When does the finite-range well r⁴(1 − r⁴) first bind in the s wave? Pointwise and averaged bounds

Take H = −∇² − g v(r) (ħ = 1, mass ½) in the continuum in three dimensions, with v(r) = r⁴(1 − r⁴) for r < 1 and v = 0 beyond. Bound states with ℓ = 0 appear at g = g₁, g₂, …. Write the radial function at zero energy as f, and bound g₁ by iterating from f₀ = 1. Compare the start 1 − r²/3, and the case of ℓ = 1.

Bounds are rounded outwards (lower ones down, upper ones up), and Temple's parameter ρ is rounded down. Errors and gaps come from the printed numbers.

Let h = Gf be the bounded solution of −h″ − 2h′/r = v f on r ≤ 1 with h′(1) = −h(1), which joins on to the radial function 1/r outside. G has a positive kernel and eigenvalues 1/gⱼ, so g₁ lies between the extremes of f/Gf for any positive f (Collatz–Wielandt). Put fₙ₊₁ = Gfₙ.

v f₀ = r⁴ − r⁸
f₁ = 1/15 − r⁶/42 + r¹⁰/110
f₀/f₁ has its minimum 1/(1/15) = 15 at r = 0, and has its maximum 1/(4/77) = 77/4 = 19.25 at r = 1. Indeed f₀ − 15f₁ = r⁶(55 − 21r⁴)/154 ≥ 0.
v f₁ = r⁴/15 − r⁸/15 − r¹⁰/42 + 38r¹⁴/1155 − r¹⁸/110
f₂ = 563/138600 − r⁶/630 + r¹⁰/1650 + r¹²/6552 − 19r¹⁶/157080 + r²⁰/46200
f₁/f₂ has its minimum (1/15)/(563/138600) = 9240/563 ≈ 16.412 at r = 0, and has its maximum (4/77)/(160/51051) = 663/40 = 16.575 at r = 1.

G is symmetric, so aᵢ₊ⱼ = ∫₀¹ r² v fᵢ fⱼ dr depends only on i + j, and each aₖ/aₖ₊₁ is a Rayleigh quotient above g₁.
a₀ = 1/7 − 1/11 = 4/77 ≈ 0.05194805
a₁ = 1/105 − 1/165 − 1/546 + 38/19635 − 1/2310 = 160/51051 ≈ 0.003134121, a₀/a₁ = 663/40 = 16.575
a₂ ≈ 0.00018979804, a₁/a₂ = 28164213/1705586 ≈ 16.51292
a₃ ≈ 0.000011495835, a₂/a₃ ≈ 16.51016
a₄ ≈ 6.9629444×10⁻⁷, a₃/a₄ ≈ 16.51002

Temple's inequality needs a number ρ ≤ g₂. Here Tr G = ∫₀¹ r v dr = 1/15 ≈ 0.066667, so g₁ ≤ a₁/a₂ ≤ 16.52 gives g₂ ≥ 1/(1/15 − 1/16.52) ≥ 163. With ρ = 163, g₁ ≥ (ρaₖ₊₁ − aₖ)/(ρaₖ₊₂ − aₖ₊₁) if the numerator is positive, and k = 0 gives about 0.458914/0.0278030. The row for fₙ gives the extremes of fₙ₋₁/fₙ, and then Temple's lower and Rayleigh's upper bound from the unrounded moments up to a₂ₙ, each pair with its relative gap.

iterate | least ratio | greatest | gap/g₁ | Temple | Rayleigh | gap/g₁
f₁ | 15.0 | 19.3 | 26% | 16.5059 | 16.5130 | 0.043%
f₂ | 16.412 | 16.575 | 0.99% | 16.5100051 | 16.5100205 | 0.000093%

A validated node count gives 16.51001321 < g₁ < 16.51001322, and g₂ ≈ 323.9. Measured from the middle of that interval, the last step divided the least ratio's error by 15 and Rayleigh's by 410.

Starting instead from f₀ = 1 − r²/3:
v f₀ = r⁴ − r⁶/3 − r⁸ + r¹⁰/3
f₁ = 19/360 − r⁶/42 + r⁸/216 + r¹⁰/110 − r¹²/468
f₀/f₁ has an interior minimum just above 16.31 at r ≈ 0.85, and has its maximum 1/(19/360) = 360/19 ≈ 18.947 at r = 0.
v f₁ = 19r⁴/360 − 19r⁸/360 − r¹⁰/42 + r¹²/216 + 38r¹⁴/1155 − 19r¹⁶/2808 − r¹⁸/110 + r²⁰/468
f₂ = 155093/48648600 − 19r⁶/15120 + 19r¹⁰/39600 + r¹²/6552 − r¹⁴/45360 − 19r¹⁶/157080 + r¹⁸/50544 + r²⁰/46200 − r²²/236808
f₁/f₂ has its minimum (1096/27027)/(389632/158513355) = 803505/48704 ≈ 16.498 at r = 1, and has its maximum (19/360)/(155093/48648600) = 2567565/155093 ≈ 16.555 at r = 0.
a₀ = 1/7 − 2/27 − 8/99 + 2/39 − 1/135 = 4304/135135 ≈ 0.03184963
a₁ ≈ 0.001928371, a₀/a₁ = 4733055/286568 ≈ 16.51634
a₂ ≈ 0.0001167983, a₁/a₂ ≈ 16.51027
So a₁/a₂ gives g₁ ≤ 16.51028, an error of 0.0016% instead of 0.018%, and f₁/f₂ lies between 16.497 and 16.556, a gap of 0.36% instead of 0.99%.

For ℓ = 1, the radial function is r f, −h″ − 4h′/r = v f with h′(1) = −3h(1), and aᵢ₊ⱼ = ∫₀¹ r⁴ v fᵢ fⱼ dr. From f₀ = 1:
v f₀ = r⁴ − r⁸
f₁ = 1/45 − r⁶/54 + r¹⁰/130
f₀/f₁ has its minimum 1/(1/45) = 45 at r = 0, and has its maximum 1/(4/351) = 351/4 = 87.75 at r = 1. Indeed f₀ − 45f₁ = r⁶(65 − 27r⁴)/78 ≥ 0.
v f₁ = r⁴/45 − r⁸/45 − r¹⁰/54 + 46r¹⁴/1755 − r¹⁸/130
f₂ = 251/631800 − r⁶/2430 + r¹⁰/5850 + r¹²/9720 − 23r¹⁶/266760 + r²⁰/59800
f₁/f₂ has its minimum (1/45)/(251/631800) = 14040/251 ≈ 55.936 at r = 0, and has its maximum (4/351)/(1312/6902415) = 19665/328 ≈ 59.954 at r = 1.
a₀ = 1/9 − 1/13 = 4/117 ≈ 0.03418803
a₁ = 1/405 − 1/585 − 1/810 + 46/33345 − 1/2990 = 1312/2300805 ≈ 0.0005702352, a₀/a₁ = 19665/328 ≈ 59.95427
a₂ ≈ 9.7491065×10⁻⁶, a₁/a₂ ≈ 58.49102
a₃ ≈ 1.6714684×10⁻⁷, a₂/a₃ ≈ 58.32660
a₄ ≈ 2.8667403×10⁻⁹, a₃/a₄ ≈ 58.30554
Tr G = 1/45 ≈ 0.022222 and g₁ ≤ a₁/a₂ ≤ 58.5 allow ρ = 195. Temple's quotient at f₂ is about 0.00002284453/(3.918675×10⁻⁷), so the moments give 58.2965 ≤ g₁ ≤ 58.3056, while f₁/f₂ lies between 55.9 and 60.0. These gaps are 0.016% and 7.0% of the node count's g₁ ≈ 58.30.